Lower bounds from smaller clusters, for charges (+4, +3, −3, −3) of masses (1, 1, 1, 1) in a plane

Four point charges move in a continuous plane, with H = Σ pᵢ²/2mᵢ + Σᵢ<ⱼ qᵢqⱼ/rᵢⱼ and ħ = 1. Particles 1 to 4 have charges +4, +3, −3, −3 and masses 1, 1, 1, 1. E is the bottom of the spectrum, at zero total momentum, with identical particles symmetric in space. Labels such as 13 name groups of particles. Bound E by splitting H.

Bounds are rounded outwards (lower ones down, upper ones up). Gaps, and percentages of them, come from the printed numbers.

If H is split into pieces, E is at least the sum of their ground energies. An attraction −g/r with kinetic energy νk²/2, where the momentum k is conjugate to the separation, has the ground energy −2g²/ν. An isolated pair has ν = 1/mᵢ + 1/mⱼ:
attracting pairs | g | ν | energy alone
13, 14 | 12 | 2 | −144
23, 24 | 9 | 2 | −81

Drop the repulsions (12, 34) and divide each particle's kinetic energy equally among its attractions. Rounded down, the pairs get ν₁₃ = ν₁₄ = ν₂₃ = ν₂₄ = 1, so E ≥ −2[2 × 144/1 + 2 × 81/1] = −900.00. Better, particle 1 gives 0.5 to 13 and 0.5 to 14; 2 gives 0.5 to 23 and 0.5 to 24; 3 gives 0.64 to 13 and 0.36 to 23; 4 gives 0.64 to 14 and 0.36 to 24. Then ν₁₃ = ν₁₄ = 1.14; ν₂₃ = ν₂₄ = 0.86, and E ≥ −2[2 × 144/1.14 + 2 × 81/0.86] ≥ −882.01.

At zero total momentum p₁ can be eliminated, and any combination Σcₙpₙ with cⱼ − cᵢ = 1 (and c₁ = 0) is conjugate to the separation of i and j. A semidefinite program picks
k₁₃ = 0.55p₂ + p₃ + 0.36p₄, ν₁₃ = 1.576
k₁₄ = 0.55p₂ + 0.36p₃ + p₄, ν₁₄ = 1.576
k₂₃ = −0.63p₂ + 0.37p₃ − 0.15p₄, ν₂₃ = 1.31
k₂₄ = −0.63p₂ − 0.15p₃ + 0.37p₄, ν₂₄ = 1.31
To three decimals, Σνk² is 1.993p₂² + 1.989p₃² + 1.989p₄² + 1.995p₂·p₃ + 1.995p₂·p₄ + 1.979p₃·p₄, and twice the kinetic energy is 2p₂² + 2p₃² + 2p₄² + 2p₂·p₃ + 2p₂·p₄ + 2p₃·p₄. Unrounded, the latter minus the former is positive semidefinite. So E ≥ −2[2 × 144/1.576 + 2 × 81/1.31] ≥ −612.82.

A triple can also keep part of a repulsion. Each takes a positive part of the kinetic form, which fixes its three ν (rounded here, with their shares of the isolated values; the rest of each is spent in triples that lack that pair). Its energy is at least inf (hφ)/φ for its Hamiltonian h and any φ > 0 (Barta). Here log φ is a polynomial of 255 terms in compactified distances, and Bernstein expansions verify the infimum. With optimized shares:
134: potential −7.2/r₁₃ − 7.2/r₁₄ + 7.47/r₃₄, with ν₁₃ = 1.161 (58%), ν₁₄ = 1.161 (58%), ν₃₄ = 0.308 (15%). Its pair 13 alone would have −89.30, and the triple is above −104.824.
234: potential −1.89/r₂₃ − 1.89/r₂₄ + 1.53/r₃₄, with ν₂₃ = 0.4190 (21%), ν₂₄ = 0.4190 (21%), ν₃₄ = 0.0459 (2.3%). Its pair 23 alone would have −17.05, and the triple is above −24.075.
123 (and likewise 124): potential −4.8/r₁₃ − 7.11/r₂₃ + 6/r₁₂, with ν₁₃ = 0.7912 (40%), ν₂₃ = 1.3665 (68%), ν₁₂ = 0.2971 (15%). Its pair 23 alone would have −73.99, and the triple is above −80.875, by a smaller φ of 107 terms.
So E ≥ −104.824 − 24.075 − 2 × 80.875 ≥ −290.65.

From above, 200 correlated Gaussians give E ≤ −249.40, in ball arithmetic. Relative to that energy:
pieces | E ≥ | gap | seconds
pairs, equal shares | −900.00 | 261% | –
pairs, tuned shares | −882.01 | 254% | –
pairs, mixed momenta | −612.82 | 146% | 0.03
triples | −290.65 | 17% | 190
Thus −290.65 ≤ E ≤ −249.40, from the row for triples. Triples close 89% of the gap that pairs leave.

The rest is uncertified. The triples' own trial energies add up to −284.49, so up to about 15% of their gap comes from bounding them, and the rest from the splitting. With the repulsions dropped, the best triples would give about −588. In the Gaussian state the repulsion is 102 (12) and 88.2 (34), or 52% of the pairs' gap of 363.42. Each triple's mean in that state exceeds its bound. The last column is the loss, relative to |E|, of the best splitting without that triple and its copies.
triple | mean | excess, over all copies | loss without it
134 | −92.711 | 12.113 | 22%
234 | −18.550 | 5.525 | 0.65%
123 (×2) | −69.071 | 23.608 | 57%

The relaxations' optimal ⟨1/r⟩, beside the Gaussian state's:
pairs | coupling | pairs' optimum | triples' optimum | Gaussians
12 | +12 | dropped | 7.7 | 8.51
13, 14 | −12 | 30.5 | 19 | 18.5
23, 24 | −9 | 27.5 | 16 | 13.7
34 | +9 | dropped | 8.1 | 9.80